Exactly solvable pieces for the spin-2 Heisenberg model on a modulated body-centred cubic lattice, J = (1, −3/4, 1, 1/2)

Spins 2 sit on an infinite body-centred cubic lattice with a periodic pattern of couplings. Its 3D cell has four sites (A1 to A4), and A2(−1,0,0) is A2 shifted by (−1,0,0) cells. Each cell's 16 bonds form four symmetry classes:
class 1, J₁ = 1: A1–A2, A1–A2(−1,0,0), A3–A4, A3–A4(1,0,0) (making chains)
class 2, J₂ = −3/4: A1–A2(0,−1,0), A1–A2(−1,−1,0), A3–A4(0,−1,0), A3–A4(1,−1,0) (making chains)
class 3, J₃ = 1: A1–A3, A1–A3(−1,0,0), A2–A4, A2–A4(1,0,0) (making chains)
class 4, J₄ = 1/2: A1–A4(0,0,1), A1–A4(−1,0,1), A2–A3(0,1,1), A2–A3(−1,1,1) (making chains)
H = Σ J Sᵢ·Sⱼ counts each bond once, with ħ = 1. Bound the ground-state energy per site, e.

Decimal bounds are rounded outwards (lower ones down, upper ones up). Gaps and percentages come from the printed numbers.

Let cₖ be the mean of ⟨S·S⟩ over class k. The classes have 1, 1, 1 and 1 bonds per site, so e = c₁ − (3/4)c₂ + c₃ + (1/2)c₄. An operator inequality on a small piece, averaged over its symmetry copies, constrains c₁, c₂, c₃ and c₄ in any state. Minimizing e under such constraints gives a lower bound. A piece's sites are numbered as listed, and a sum of spins shares its letter with its quantum number.

Single bonds allow −6 ≤ c₁, c₂, c₃, c₄ ≤ 4, so e ≥ −18, with the optimum c = (−6, 4, −6, −6).

Stars.
(a) On the four-arm star {A1, A2, A3, A2(−1,0,0), A3(−1,0,0)}, K = S₂+S₃+S₄+S₅ and T = S₁+K give S₁·K = (1/2)T(T+1) − (1/2)K(K+1) − 3, with minimum −18 at (K, T) = (8, 6) (next −16 at (7, 5), then −14 at (6, 4)). Its bonds 1–2, 1–4 (class 1) and 1–3, 1–5 (class 3) give 2c₁ + 2c₃ ≥ −18, which the last optimum's −24 violates.
(b) On the six-arm star {A1, A2, A3, A2(−1,0,0), A3(−1,0,0), A4(0,0,1), A4(−1,0,1)}, K = S₂+…+S₇ and T = S₁+K give S₁·K = (1/2)T(T+1) − (1/2)K(K+1) − 3, with minimum −26 at (K, T) = (12, 10) (next −24 at (11, 9), then −22 at (10, 8)). Its bonds 1–2, 1–4 (class 1), 1–3, 1–5 (class 3) and 1–6, 1–7 (class 4) give 2c₁ + 2c₃ + 2c₄ ≥ −26, which the last optimum's −36 violates.
By c₂ ≤ 4, (a) and (b), e = (3/4)(−c₂) + (1/4)(2c₁ + 2c₃) + (1/4)(2c₁ + 2c₃ + 2c₄) ≥ −3 − 9/2 − 13/2 = −14, now at c = (−4, 4, −5, −4).

Complete multipartite pieces.
(c) On the complete bipartite graph of 2 + 3 sites {A1, A1(1,0,0), A2, A3, A4(0,0,1)}, K = S₁+S₂, L = S₃+S₄+S₅ and T = K+L give K·L = (1/2)T(T+1) − (1/2)L(L+1) − (1/2)K(K+1), with minimum −28 at (K, L, T) = (4, 6, 2) (next −25 at (4, 6, 3)). Its bonds 1–3, 2–3 (class 1), 1–4, 2–4 (class 3) and 1–5, 2–5 (class 4) give 2c₁ + 2c₃ + 2c₄ ≥ −28, which the last optimum's −26 satisfies.
They gain nothing, as c = (−4, 4, −5, −4) still satisfies all 14 inequalities kept for these pieces. The others aren't listed here.

Trial states give upper bounds.
Point the spins in a plane, with A1 at 0°, A2 at 165°, A3 at 180°, A4 at 345°, and turn them by 0°, 180° and 270° per cell along the three axes. Then c₁ = 4cos 165°, c₂ = 4cos 15°, c₃ = 4cos 180° and c₄ = 4cos 105°, so e ≤ −11.2791.
Put A2 and A3 down and A1 and A4 up, reversing with each step along the second axis. Then 4 of 4, 0 of 4, 4 of 4 and 2 of 4 bonds are antiparallel, so c = (−4, 4, −4, 0) and e ≤ −11.
On each antiparallel bond of class 1 or 3, with i up and j down, now apply exp(−2iθ SˣᵢSʸⱼ), and write s = sin θ, u = cos θ. These gates commute, and a partner of spin S shortens a site's mean spin by u^(2S). Summing 2S over a site's partners gives m = 16. With g = uᵐ⁻¹, a gated bond's ⟨S·S⟩ is multiplied by gᵢgⱼ + s(gᵢ + gⱼ), and any other's by u^(2S) for each partner that its ends don't share:
  c₁ = −4u³⁰ − 8su¹⁵
  c₂ = 4u³²
  c₃ = −4u³⁰ − 8su¹⁵
  c₄ = 0
At s = 0.05, c ≈ (−4.24516, 3.84297, −4.24516, 0) and e ≤ −11.3725.

Each row keeps the pieces above it, except in the last column. Gaps run from the exact fractions above to the −11.3725 of the gated state, relative to its magnitude.
pieces added | inequalities kept for these pieces (the strongest for each left side) | e ≥ | gap | e ≥ from these and single bonds
single bonds | 8 | −18.0000 | 58% | −18.0000
stars | 39 | −14.0000 | 23% | −14.0000
complete multipartite pieces | 14 | −14.0000 | 23% | −14.5000
The last column also rests on:
  4c₁ + 4c₃ ≥ −36, from equal weights on the complete bipartite graph of 2 + 4 sites {A1, A4, A2, A3, A2(−1,0,0), A3(−1,0,0)}
  for complete multipartite pieces, e = (3/4)(−c₂) + (1/4)(2c₁ + 2c₃ + 2c₄) + (1/8)(4c₁ + 4c₃) ≥ −3 − 7 − 9/2 = −29/2
Of the inequalities kept in all rows together, 49 aren't printed above, as no bound in the table needs them.

So −14.0000 ≤ e ≤ −11.3725. The gated state leaves slack 0.1570 in c₂ ≤ 4, 1.0194 in (a) and 9.0194 in (b). Multiplied by 3/4, 1/4 and 1/4, that is 4%, 10% and 86% of the gap of 2.6275. With e ≤ −11.3725, single bonds and the lettered inequalities force c₁ ≤ 0.628; c₂ ≥ 0.496; c₃ ≤ 0.628; c₄ ≤ 1.255.

Varying J₄ alone also uses:
  2c₁ + 2c₄ ≥ −18, from equal weights on the four-arm star {A1, A2, A2(−1,0,0), A4(0,0,1), A4(−1,0,1)}
  2c₃ + 2c₄ ≥ −18, from equal weights on the four-arm star {A1, A3, A3(−1,0,0), A4(0,0,1), A4(−1,0,1)}
The bound is then a broken line:
J₄ | optimal c | e ≥
0 to 1 | (−4, 4, −5, −4) | −12 − 4J₄
1 to 2 | (−4, 4, −4, −5) | −11 − 5J₄